A biaxial molecular magnet of spin 17/2 in a field along its medium axis: bounds from sums of squares

A giant spin has the anisotropy D S_z² + E′(S_x² − S_y²), with D = −1 and E′ = −0.1, so that z is its easy axis and y its hard one. The Zeeman field is (8, 0, 0). On the 18 states of S = 17/2, with [S_x, S_y] = iS_z,
H = −0.1 S_x² + 0.1 S_y² − S_z² − 8 S_x.
Bound the lowest eigenvalue E.

Bounds are rounded outwards (lower ones down, upper ones up). Gaps and percentages come from the printed numbers, unless stated otherwise.

A coherent state along the unit vector n has ⟨S_x²⟩ = 68 n_x² + 4.25, so ⟨H⟩ = −6.8 n_x² + 6.8 n_y² − 68 n_z² − 68 n_x − 4.25. At n = (0.56, 0, √0.6864), E ≤ −91.137. At the unrounded minimum the curvatures of ⟨H⟩/S are 9.956 and 17.60, so harmonic fluctuations would lower its −91.1389 by (√17.60 − √9.956)²/4, to −91.4093 (uncertified). With m the projection on the unrounded best n, the states m = 15/2 and 13/2 lie 13.8 and 26.4 above m = 17/2, and |⟨17/2|H|13/2⟩| ≈ 2.79. Mixing m ≥ 13/2 gives E ≤ −91.4340, m ≥ 9/2 gives E ≤ −91.4626 and m ≥ 1/2 gives E ≤ −91.4697.

Berezin–Lieb. H is an integral over coherent-state projectors, which resolve the identity, of a function found by S_x → 9.5 n_x and S_x² → 9.5·10 n_x² − 4.75. So E is at least that function's minimum on the sphere. The function is −9.5 n_x² + 9.5 n_y² − 95 n_z² − 76 n_x + 4.75. Adding 95 (n² − 1) and completing squares, E ≥ 4.75 − 95 − 38²/85.5 ≥ −107.139.

Real squares. Adding 1 times the Casimir S_x² + S_y² + S_z² = 80.75 gives H + 80.75 = 0.9 S_x² + 1.1 S_y² − 8 S_x. Completing each square, E ≥ −80.75 − 4²/0.9 ≥ −98.528. Equality would need the sharp values S_x ≈ 4.44 and S_y = 0, against ΔS_y ΔS_z ≥ |⟨S_x⟩|/2 ≈ 2.22.

Complex squares are positive too, and bring in the commutators:
A = 0.9015 S_x − 3.98, A†A = 0.81270225 S_x² − 7.17594 S_x + 15.8404,
B = 0.0015 S_z − 0.04 iS_y, B†B = 0.0016 S_y² + 0.00000225 S_z² − 0.00006 S_x.
With 1.0015 times the Casimir,
H + 80.871125 = 0.9015 S_x² + 1.1015 S_y² + 0.0015 S_z² − 8 S_x = A†A/0.9015 + B†B/0.0015 + r S_y² − 3.98²/0.9015,
where r = 1.1015 − 0.04²/0.0015 ≈ 0.035 > 0. So E ≥ −80.871125 − 3.98²/0.9015 ≥ −98.443.

Diagonalization gives E ≤ −91.518423, which is about 0.380 below the best coherent state's −91.1389. Gaps are shares of that 0.380. The ground state's unrounded moments give ⟨A†A/0.9015⟩ ≈ 3.9, ⟨B†B/0.0015⟩ ≈ 2.9 and ⟨r S_y²⟩ ≈ 0.098. The harmonic estimate is too high by 29%. The best sums of squares of polynomials of degree d in the spin give these bounds, beside the (uncertified) moments of their dual solutions. Each row has its own certificate, which isn't printed, so d = 1 can beat the rounded squares above.
d | operators | E ≥ | gap | ⟨S_x²⟩ | ⟨S_y²⟩ | ⟨S_z²⟩ | ⟨S_x⟩ | time
1 | 4 | −98.439379 | 1821% | 19.50 | 0.08 | 61.18 | 4.42 | 20 ms
2 | 9 | −91.679772 | 42% | 28.75 | 2.51 | 49.50 | 4.95 | 50 ms
3 | 16 | −91.529960 | 3.0% | 28.23 | 2.80 | 49.72 | 4.91 | 0.2 s
4 | 25 | −91.518501 | 0.021% | 28.22 | 2.82 | 49.72 | 4.91 | 0.4 s
exact | – | −91.518424 | – | 28.22 | 2.82 | 49.72 | 4.91 | –

For other spins, with the linear terms multiplied by S/8.5, the energy, that scale and each method's gap are below. The row S = 17/2 uses the figures above, and the others unrounded ones.
S | E ≤ | scale | Berezin–Lieb | real squares | d = 1 | d = 2
2 | −5.714 | 0.402 | 1026% | 316% | 301% | ≤0.01%
4 | −21.004 | 0.505 | 1500% | 581% | 566% | 4.1%
17/2 | −91.518 | 0.380 | 4111% | 1845% | 1821% | 42%
17 | −362.827 | 0.562 | 5403% | 2542% | 2525% | 30%
34 | −1445.736 | 1.05 | 5705% | 2743% | 2734% | 14%